Weighted clusters for the spin-1/2 Heisenberg model on a six-coordinated tetragonal net, J = (1, 1, 0.4)

Spins 1/2 sit on an infinite six-coordinated tetragonal net. Its 3D cell has four sites (A1 to A4), and A4(0,−1,−1) is A4 shifted by (0,−1,−1) cells. Each cell's twelve bonds form three symmetry classes:
class 1, J₁ = 1: A1–A2, A1–A4(0,−1,−1), A2–A3(0,−1,1), A3–A4(0,0,1) (making chains)
class 2, J₂ = 1: A1–A1(0,0,1), A2–A2(0,0,1), A3–A3(0,0,1), A4–A4(0,0,1) (making chains)
class 3, J₃ = 0.4: A1–A2(1,0,−1), A1–A4, A2–A3, A3–A4(−1,0,0) (making chains)
H = Σ J Sᵢ·Sⱼ counts each bond once, with ħ = 1. Bound the ground-state energy per site, e.

Bounds are rounded outwards (lower ones down, upper ones up), and a tiny safety margin can shift even round values. Unless stated otherwise, gaps and percentages come from the printed numbers.

Let c₁, c₂, c₃ be the means of ⟨S·S⟩ over each class. Then e = c₁ + c₂ + 0.4 c₃. Adding angular momenta shows 2c₁ + 2c₂ ≥ −3/2 on a four-arm star (A1, A2, A1(0,0,1), A1(0,0,−1), A4(0,−1,−1)) and 2c₁ + 2c₂ + 2c₃ ≥ −2 on a six-arm star (A1, A2, A4, A1(0,0,1), A1(0,0,−1), A2(1,0,−1), A4(0,−1,−1)). Multiplying by 0.3 and 0.2 and summing gives e ≥ −0.8500.

Any state bounds e from above. These repeat a unit along the given cell vectors, perhaps with commuting or disjoint gates on top, so that interval arithmetic can evaluate them on the infinite lattice.
optimized unit | repeated by | e ≤
eight unentangled spins | (1,0,1) (0,1,1) (0,0,2) | −0.4974
eight spins with 24 commuting gates exp(−iθSᶻSᶻ), one a bond, in local axes | (1,0,1) (0,1,1) (0,0,2) | −0.6239
one 16-site cluster | (1,0,1) (1,0,−3) (0,1,1) | −0.6085
one 16-site cluster joined by three 4-site gates | (1,0,1) (1,0,−3) (0,1,1) | −0.6364

For Anderson's cluster bound, spread one cell's total couplings, 4 for c₁, 4 for c₂ and 1.6 for c₃, over the matching terms in a cluster, to make an operator W. Averaged over its symmetry copies, ⟨W⟩ = 4e in the ground state, so e ≥ λ/4 for its lowest eigenvalue λ. The weights can be tuned, and other terms added with weights that cancel over equivalent places, since neither changes that average. These are five of 46 clusters tried with tuned weights, each the best trade-off of bound and simplicity in its size range, except V, picked as a weaker contrast:
I, A1 with its six neighbours: A1, A1(0,0,1), A1(0,0,−1), A4, A2(1,0,−1), A2, A4(0,−1,−1)
II, A1 with its six neighbours and two further sites: A1, A1(0,0,1), A1(0,0,−1), A4, A2(1,0,−1), A2, A4(0,−1,−1), A3(1,0,0), A3(1,0,−1)
III, A1 with its six neighbours and four further sites: A1, A1(0,0,1), A1(0,0,−1), A4, A2(1,0,−1), A2, A4(0,−1,−1), A2(0,0,−1), A4(0,−1,0), A3(0,0,−1), A3(1,−1,0)
IV, A1 with its six neighbours and six further sites: A1, A1(0,0,1), A1(0,0,−1), A4, A2(1,0,−1), A2, A4(0,−1,−1), A2(0,0,−1), A4(0,−1,0), A3(0,0,−1), A3(1,−1,0), A3, A3(1,−1,−1)
V, a class-2 bond with eight of its ten neighbours and three further sites: A1, A1(0,0,1), A4, A2(1,0,0), A3(1,0,0), A4(0,0,1), A2(1,0,−1), A2, A4(0,−1,0), A2(0,0,1), A4(0,−1,−1), A3, A3(1,−1,0)

The table has certified lower bounds on e, with the number of free weights in brackets. The gap is from a row's best bound to the best trial state's energy, relative to that energy's magnitude, 0.6364.
cluster | sites | bonds by class | equal weights | tuned weights | added pair terms | added four-site terms | gap | seconds
I | 7 | 2+2+2 | −0.8274 | none free | none free | none free | 30% | <0.1
II | 9 | 2+3+4 | −0.9263 | −0.8254 (2) | −0.8078 (5) | −0.8074 (11) | 27% | 0.1
III | 11 | 6+4+4 | −0.9831 | −0.8011 (4) | −0.7546 (10) | −0.7532 (28) | 18% | 0.9
IV | 13 | 6+6+6 | −0.9264 | −0.8004 (6) | −0.7527 (18) | not run | 18% | 3
V | 13 | 6+5+8 | −0.9836 | −0.9082 (7) | −0.8985 (19) | not run | 41% | 2
On IV, tuned weights close 43% of the gap from −0.9264 and added pair terms 16%. The 11 sites of III beat the 13 of V by 0.1453.

Number the sites of III from 1 to 11. Each row's terms share its weight evenly.
for | terms | equal weight | mean in a ground state of that W | tuned weight
c₁ | 1–6, 1–7 | 4/3 | −0.247 | 3.34
c₁ | 2–9, 3–8 | 4/3 | −0.341 | 0.38
c₁ | 4–10, 5–11 | 4/3 | −0.741 | 0.28
c₂ | 1–2, 1–3 | 2 | −0.427 | 3.59
c₂ | 6–8, 7–9 | 2 | −0.613 | 0.41
c₃ | 1–4, 1–5 | 0.8 | −0.045 | 1.21
c₃ | 8–10, 9–11 | 0.8 | −0.056 | 0.39
Equal weights let c₁ be −0.741 on 4–10 but −0.247 on the equivalent 1–6. Tuning gives these two terms the weights 0.14 and 1.7, and both means become −0.355 in a mixture of the tuned W's lowest states. For total Sᶻ = 1/2, 3/2, 5/2, 7/2, 9/2, W's lowest levels are −3.2046, −3.2046, −3.2046, −2.8596, −2.4796, and no other sector goes below the least of them. With these rounded weights, interval Cholesky factorization proves W ≥ −3.2046, so e ≥ −0.8012. The table's −0.8011 comes from a separate certificate, with the weights tuned to seven decimals.

That optimum still tells apart operators that the lattice makes equivalent. Added terms equalize the sets (a), (b) and (c) in turn, each the best of up to four tried, using five of the six further free weights.
set | added terms | mean just before its turn | weight
(a) | S·S on 1–10, 1–11 | 0.031 | −0.06
(a) | S·S on 2–11, 3–10 | −0.016 | −0.14
(a) | S·S on 4–6, 5–7 | 0.163 | 0.48
(a) | S·S on 4–8, 5–9 | −0.099 | −0.28
(b) | S·S on 6–9, 7–8 | −0.327 | −0.21
(b) | S·S on 8–9 | 0.225 | 0.21
(c) | S·S on 1–8, 1–9 | 0.162 | −1.64
(c) | S·S on 2–6, 3–7 | 0.198 | 1.64
The seven earlier weights are now 3.98, −0.05, 0.07, 4.08, −0.08, 1.6, 0. With this rounding, W ≥ −3.0200, so e ≥ −0.7550, a gain of 0.0462. With unrounded weights, the three steps bring 60%, 22% and 18% of the gain. The table's −0.7546 comes from a separate certificate, with all ten free weights tuned to seven decimals.

The best lower bound is the table's entry for IV with added pair terms, whose certificate isn't printed. So −0.7527 ≤ e ≤ −0.6364, which is 0.1390 to 0.2553 below the unentangled state's −0.4974. Diagonalizing 20 sites with periods (1,1,−1) (1,0,2) (0,1,2) gives an uncertified −0.6379.
uncertified mean | optimum of cluster IV | best trial state | difference × coefficient in e
c₁ | −0.3253 | −0.2403 | 0.0850
c₂ | −0.3634 | −0.3502 | 0.0132
c₃ | −0.1599 | −0.1149 | 0.0180
The last column adds up to 0.1162, which differs from cluster IV's gap of 0.1163 owing to rounding.

Retuning cluster IV, without added terms, at other values of J₃ gives these bounds, beside its uncertified means:
J₃ | e ≥ | c₁ | c₂ | c₃
−0.2 | −0.7733 | −0.37 | −0.38 | 0.13
0 | −0.7501 | −0.38 | −0.37 | 0.02
0.2 | −0.7708 | −0.37 | −0.38 | −0.13
0.6 | −0.8378 | −0.34 | −0.38 | −0.21
0.8 | −0.8834 | −0.31 | −0.37 | −0.25
1.2 | −1.0019 | −0.25 | −0.34 | −0.34
Used as a trial state at another J₃, the original ground state has energy e + (c₃)(J₃ − 0.4), which can't be below that row's bound. Since e ≤ −0.6364, J₃ = 1.2 gives c₃ ≥ (−1.0019 + 0.6364)/0.8 ≥ −0.457 and J₃ = −0.2 gives c₃ ≤ (−0.7733 + 0.6364)/(−0.6) ≤ 0.229.